Four strictly correlated electrons in a harmonic dot

In the continuous plane, four electrons have the angle-averaged density ρ of oscillator orbitals of unit length. By radial nodes and angular momentum, the occupations are 1 in (0, 0), 2 in (0, 1) and 1 in (1, 0). Pairs at distance d repel with w = 1/d. V is the least mean repulsion of any plan, a joint distribution of the 4 positions with density ρ.

Bounds on V are rounded outwards (lower ones down, upper ones up), and percentages come from the printed numbers.

A first bound uses only ∫r²ρ = 1·1 + 2·2 + 1·3 = 8. As Σ_{i<j} d² = 4Σ|r_i|² − |Σr_i|², the mean d² of the 6 pairs is at most (2/3)·8 ≈ 5.33, and since w is falling and convex in d², V is at least 6 times w at that d²: V ≥ 2.59.

Upper bounds. The mean number N(r) within r is 1, 2, … at r = 0.800, 1.25, 1.70. Cut ρ into 1600 thin annuli of equal weight, deal them into 400 equally likely configurations, optimize each one's angles and rotate it at random. Placing electrons at N(r) = t, 1 + t, 2 + t, … for 0 < t < 1 gives V ≤ 3.06262, the zigzag t, 2 − t, 2 + t, 4 − t gives 3.00970, and annealing the deal gives 3.00399 (3 s).

Lower bounds. Suppose w ≥ g = u(r) + u(r′) + Σ_{l≤L} K_l(r, r′) cos lθ at all radii and mutual angles θ, where each kernel K_l is positive semidefinite. Summed over all pairs and self-pairs, its term is a sum of squared multipole moments, which average at least those of ρ (zero for l > 0). So V ≥ 3∫ρu + ½∬ρρK₀ − ½Σ∫ρK_l(r, r). A semidefinite program finds g in 18 radial splines, and interval arithmetic checks it everywhere, lowering it slightly where needed. Gaps to the best plan are relative to its repulsion:
L | unknowns | V ≥ | gap | time | g at r = r′ = 1.3
0 | 171 | 2.55299 | 15% | 5 s | 0.385
1 | 342 | 2.97629 | 0.92% | 5 s | 0.529 + 0.175 cos θ
2 | 513 | 3.00304 | 0.032% | 7 s | 0.577 + 0.231 cos θ + 0.038 cos 2θ
3 | 684 | 3.00322 | 0.026% | 9 s | 0.578 + 0.232 cos θ + 0.038 cos 2θ
Terms of g under 0.0005 in size are left out.

So 3.00322 ≤ V ≤ 3.00399. What follows is uncertified.

The bound's derivative approximates the Kantorovich potential v = δV/δρ; a trap −v would balance the repulsion. The last three columns are averages over the best plan, for an electron at r and for the count within r:
r | N(r) | ρ | v − v(2.3) | r² × outward force | distance to nearest neighbour | count's variance
0.32 | 0.19 | 0.58 | 1.19 | 0.04 | 1.5 | 0.16
0.59 | 0.60 | 0.48 | 1.06 | 0.20 | 1.6 | 0.24
0.8 | 1.00 | 0.40 | 0.925 | 0.42 | 1.5 | 0.02
0.99 | 1.40 | 0.35 | 0.795 | 0.67 | 1.6 | 0.24
1.2 | 1.88 | 0.31 | 0.648 | 1.03 | 1.5 | 0.15
1.3 | 2.11 | 0.29 | 0.577 | 1.20 | 1.6 | 0.22
1.5 | 2.57 | 0.24 | 0.440 | 1.50 | 1.6 | 0.25
1.7 | 2.99 | 0.18 | 0.312 | 1.76 | 1.6 | 0.04
1.9 | 3.34 | 0.13 | 0.197 | 1.98 | 1.8 | 0.23
2.3 | 3.79 | 0.048 | 0 | 2.32 | 2.2 | 0.17

How closely the rounded series for g follow w at r = r′ = 1.3:
θ | w | L = 1 | L = 2 | L = 3
15° | 2.947 | 0.698 | 0.833 | 0.835
30° | 1.486 | 0.681 | 0.796 | 0.798
45° | 1.005 | 0.653 | 0.740 | 0.742
60° | 0.769 | 0.617 | 0.674 | 0.675
75° | 0.632 | 0.574 | 0.604 | 0.605
90° | 0.544 | 0.529 | 0.539 | 0.540
105° | 0.485 | 0.484 | 0.484 | 0.485
120° | 0.444 | 0.442 | 0.443 | 0.443
150° | 0.398 | 0.377 | 0.396 | 0.396
180° | 0.385 | 0.354 | 0.384 | 0.384

Each program's dual is a relaxed pair distribution. In any plan 4 + 2⟨Σ_{i<j} cos lθ⟩ is a mean square, but these distributions need to keep it nonnegative only for l ≤ L:
l | L = 1 | L = 2 | L = 3 | plan
1 | 0.2 | 0.3 | 0.3 | 0.3
2 | −5 | 0.3 | 0.3 | 0.2
3 | 12 | 2.6 | 3 | 2.5
4 | 6 | 10 | 10 | 9
5 | −4 | −0.1 | 0.1 | 2.6
6 | 7 | 5 | 3 | 2.8

Some of the plan's configurations, as radii and angles from the outermost, with their repulsion before rounding:
1.8 at 0°, 1.6 at 140°, 1.2 at 249°, 0.23 at 60°: repulsion 3.03
1.9 at 0°, 1.6 at 157°, 1.1 at 259°, 0.40 at 68°: repulsion 3.03
2.0 at 0°, 1.4 at 165°, 1.0 at 266°, 0.53 at 69°: repulsion 3.02
2.1 at 0°, 1.4 at 172°, 0.93 at 272°, 0.65 at 73°: repulsion 3.03
2.8 at 0°, 1.2 at 176°, 0.86 at 282°, 0.75 at 68°: repulsion 2.87